A renormalized lower bound for the J₁–J₂ XX chain

Each site n ∈ ℤ has a spin ½, with Pauli matrices Xₙ, Yₙ, Zₙ, and

H = Σₙ [XₙXₙ₊₁ + YₙYₙ₊₁ − XₙXₙ₊₂ − YₙYₙ₊₂].

Bound the ground-state energy per site, e, by consistent marginals that a matrix-product tensor compresses.

Bounds are rounded outwards (lower ones down, upper ones up). Gaps come from the printed numbers.

Turning every second spin by π about y makes the summand −XₙXₙ₊₁ + YₙYₙ₊₁ − XₙXₙ₊₂ − YₙYₙ₊₂, and all below is in that frame. Take the matrix-product state with A(↑) = [[5, −2], [−2, −3]] and A(↓) = [[5, 2], [2, −3]]. On the entries 11, 12, 22 of a symmetric M, its transfer map M → ΣAMAᵀ is [[50, 0, 8], [0, −22, 0], [8, 0, 18]], with leading eigenvalue 34 + 8√5 ≈ 51.89. Contracting with the fixed point [[0.809, 0], [0, 0.191]] (shown rounded) on both sides gives ⟨XₙXₙ₊₁⟩ = 0.8193, ⟨YₙYₙ₊₁⟩ = −0.3668, ⟨XₙXₙ₊₂⟩ = 0.7668 and ⟨YₙYₙ₊₂⟩ = 0.2686, so e ≤ −2.221. Bond dimension χ = 48 gives e ≤ −2.271. The best product state found has −2.000, which puts the correlation energy at about 0.271. Gaps to −2.271, in brackets below, are fractions of that.

Minimizing the energy over density matrices of a window whose left and right marginals agree gives e ≥ −2.733 on 3 sites (170%), −2.733 on 4 (170%), −2.432 on 5 (59%), −2.431 on 6 (59%), −2.360 on 7 (33%) and −2.360 on 8 (33%), the last in 15 s.

Beyond six sites, keep only ω = (1⊗W⊗1)ρ(1⊗W⊗1)ᵀ, of side 4χ², where W sends the inner spins to the product of their matrices: ↑↑ → [[29, −4], [−4, 13]], ↑↓ → [[21, 16], [−16, 5]], ↓↑ → [[21, −16], [16, 5]], ↓↓ → [[29, 4], [4, 13]], and so on. If R and L multiply in one more spin's matrix on the right and on the left, the next length's ω′ ⪰ 0 has tr_right ω′ = (1⊗R)ω(1⊗R)ᵀ and tr_left ω′ = (L⊗1)ω(L⊗1)ᵀ. The state is also averaged over the rotation by π about z and the rotation by π about x, which the six-site ρ must respect. The true state meets all these conditions whatever the tensor, so each entry below is a lower bound on e. A column ends when it stalls, closes the gap or reaches a preset length.

sites | side of ρ | the tensor above | a χ = 3 tensor with energy −2.248 | a χ = 4 tensor with energy −2.263
8 | 256 | −2.364 (34%), 0.1 s | −2.360 (33%), 0.4 s | −2.360 (33%), 2 s
12 | 4096 | −2.330 (22%), 0.2 s | −2.315 (16%), 0.9 s | −2.311 (15%), 14 s
16 | 65536 | −2.321 (18%), 0.4 s | −2.301 (11%), 2 s | −2.295 (8.9%), 24 s
24 | 2²⁴ | −2.317 (17%), 0.6 s | −2.292 (7.7%), 4 s | −2.286 (5.5%), 43 s
32 | 2³² | −2.316 (17%), 0.7 s | −2.290 (7.0%), 5 s | not run

Compression leaves a gap of 0.015 at best in this table, 5.9 times smaller than the 0.089 of eight full sites. A random χ = 2 tensor gives −2.339 (25%) on 12 sites. Altogether −2.286 ≤ e ≤ −2.271. The lower bound comes from the table's entry for 24 sites and χ = 4, and the upper from the state with χ = 48, by separate certificates that are not printed.

uncertified mean, in the turned frame | optimum on 24 sites, χ = 4 | a trial state of large χ
XₙXₙ₊₁ | 0.5886 | 0.6138
YₙYₙ₊₁ | −0.5809 | −0.5529
XₙXₙ₊₂ | 0.5624 | 0.5846
YₙYₙ₊₂ | 0.5536 | 0.5205